A moment hierarchy for spins 1/2 on a polyhedron of 20 triangles and 6 quadrilaterals

All 18 sites have spin s = 1/2. H = Σ J Sᵢ·Sⱼ over 42 bonds:
J = 1 on the path 1–2–…–18, 1–4, 1–5, 1–11, 2–10, 2–11, 3–6, 3–10, 4–6, 5–12, 5–13, 5–14, 6–8, 6–14, 7–14, 7–15, 8–10, 9–15, 9–16, 10–16, 11–16, 11–17, 12–17, 13–18, 14–18, 16–18
It has 262,144 states and 12 site symmetries. Enclose its ground-state energy E₀.

Bounds are rounded outwards (lower ones down, upper ones up). Gaps and percentages come from the printed bounds.

Luttinger–Tisza. As a matrix, J + diag(μ) ⪰ 0 for μ = 2 on {1,2,3,4,7,8,9,12,13,15,17,18} and 3 on {5,6,10,11,14,16}. Then H + ½Σ μSᵢ² is a sum of squares, and E₀ ≥ −½Σ μ s(s+1) = −½(12×2×0.75 + 6×3×0.75) ≥ −15.7500. With s² instead, unentangled states have ⟨H⟩ ≥ −5.2500.

Or split H into solvable pieces and their symmetry images, and add up the minima. S(A) sums the spins on the sites A:
  0.5 S(1,2,11)² ≥ 0.5×(1/2)×(3/2) = 0.375 [12 images]
  0.5 S(5,6,14)² ≥ 0.5×(1/2)×(3/2) = 0.375; likewise S(10,11,16)²
Subtract the squares' s(s+1) terms, 21×0.75 = 15.75. So E₀ ≥ 12×0.375 + 2×0.375 − 15.75 = −10.5. Luttinger–Tisza's optimum would make 0.5 S(1,2,11)² ≈ 0.00, below its minimum.

From above, couple spins of sizes a and b to c (a ⊗ b → c), step by step. In a coupled state Sᵢ acts as gᵢS(A) (projection theorem), with g = 1 at first. Joining A to B adds the energy K times the product S(A)·S(B), where K = Σ J gᵢgⱼ over the bonds between them:
  Align S(2,16) to 1: g = 1/2.
  Align S(7,9) to 1: g = 1/2.
  Align S(8,15) to 1: g = 1/2.
  Align S(10,11) to 1: g = 1/2, inner bonds 1×0.25 = 0.25.
  Align S(12,18) to 1: g = 1/2.
  Align S(13,17) to 1: g = 1/2.
  S₆ with S₁₄, 1/2 ⊗ 1/2 → 0: product (0 − 0.75 − 0.75)/2 = −0.75, K = 1, energy −0.75.
  S₁ with S₅, 1/2 ⊗ 1/2 → 0: product (0 − 0.75 − 0.75)/2 = −0.75, K = 1, energy −0.75.
  S₃ with S₄, 1/2 ⊗ 1/2 → 0: product (0 − 0.75 − 0.75)/2 = −0.75, K = 1, energy −0.75.
  S(7,9) with S(8,15), 1 ⊗ 1 → 0: product (0 − 2 − 2)/2 = −2, K = 4×1×(1/2)×(1/2) = 1, energy −2.
  S(12,18) with S(13,17), 1 ⊗ 1 → 0: product (0 − 2 − 2)/2 = −2, K = 4×1×(1/2)×(1/2) = 1, energy −2.
  S(2,16) with S(10,11), 1 ⊗ 1 → 0: product (0 − 2 − 2)/2 = −2, K = 4×1×(1/2)×(1/2) = 1, energy −2.
So E₀ ≤ 0.25 − 3×0.75 − 3×2 = −8, with S = 0.

Matrix-product states of spin 0 keeping 10, 30, 100 and 126 multiplets (3 s) certify E₀ ≤ −8.8255, −8.9387, −8.9490 and −8.9491. From below, minimize ⟨H⟩ over moments that obey ⟨O†O⟩ ≥ 0 for O in a growing span of operators, and two commutator conditions that any ground state meets. Quadratics are Sᵢ·Sⱼ, Sᵢ×Sⱼ and the symmetric traceless tensors SᵢᵃSⱼᵇ. Gaps are relative to the best trial energy, −8.9491:
  the identity and the 18 spins, which is Luttinger–Tisza with the best μ (20 moments, <0.1 s): E₀ ≥ −15.7500, gap 76%
  + quadratics on the 42 bonds (215 moments, 0.2 s): E₀ ≥ −10.1797, gap 14%
  + quadratics on 114 pairs within distance 2 (815 moments, 2 s): E₀ ≥ −9.7587, gap 9.0%
  + quadratics on all 153 pairs (854 moments, 3 s): E₀ ≥ −9.6509, gap 7.8%
  + ⟨[H, Sᵢ·Sⱼ×Sₖ]⟩ = 0 (854 moments, 3 s): E₀ ≥ −9.6130, gap 7.4%
  + ⟨[O†, [H, O]]⟩ ≥ 0 (854 moments, 13 s): E₀ ≥ −9.5273, gap 6.5%
So −0.52930 ≤ E₀/18 ≤ −0.49717. Entanglement gains at least −5.25 + 8.9491 = 3.6991, and the enclosure's width, 0.5782, is 16% of that.

The quadratics gain 6.0991 in reaching −9.6509. That bound falls to −9.8200 (3% of the gain lost) without Sᵢ·Sⱼ, falls to −9.8244 (3% of the gain lost) without Sᵢ×Sⱼ and falls to −9.7033 (under 1% of the gain lost) without the tensors.

Uncertified mean ⟨Sᵢ·Sⱼ⟩ in the last relaxation (trial state in brackets), for 72 of the 153 pairs:
  distance 1: −0.345 (−0.351) on 12 pairs like 1–2, −0.193 (−0.125) on 12 pairs like 1–5, −0.145 (−0.158) on 12 pairs like 2–10, −0.223 (−0.224) on 6 pairs like 5–6
  distance 2: 0.075 (0.017) on 3 pairs like 1–3, 0.120 (0.149) on 12 pairs like 1–6, 0.028 (−0.037) on 3 pairs like 1–12
  distance 3: −0.032 (−0.040) on 12 pairs like 1–7
The pieces' gap of 17% arises as the trial state's unrounded correlations give 0.5 S(1,2,11)² ≈ 0.49 against 0.375 and 0.5 S(5,6,14)² ≈ 0.45 against 0.375.

With ⟨H⟩ at most the trial energy, quadratics and commutators certify that in any ground state ⟨Sᵢ·Sⱼ⟩, averaged over the 12 pairs like 1–5, is in [−0.354, −0.04], out of [−0.75, 0.25]. Likewise S(S+1) ≤ 4.3, so the total spin is at most 1.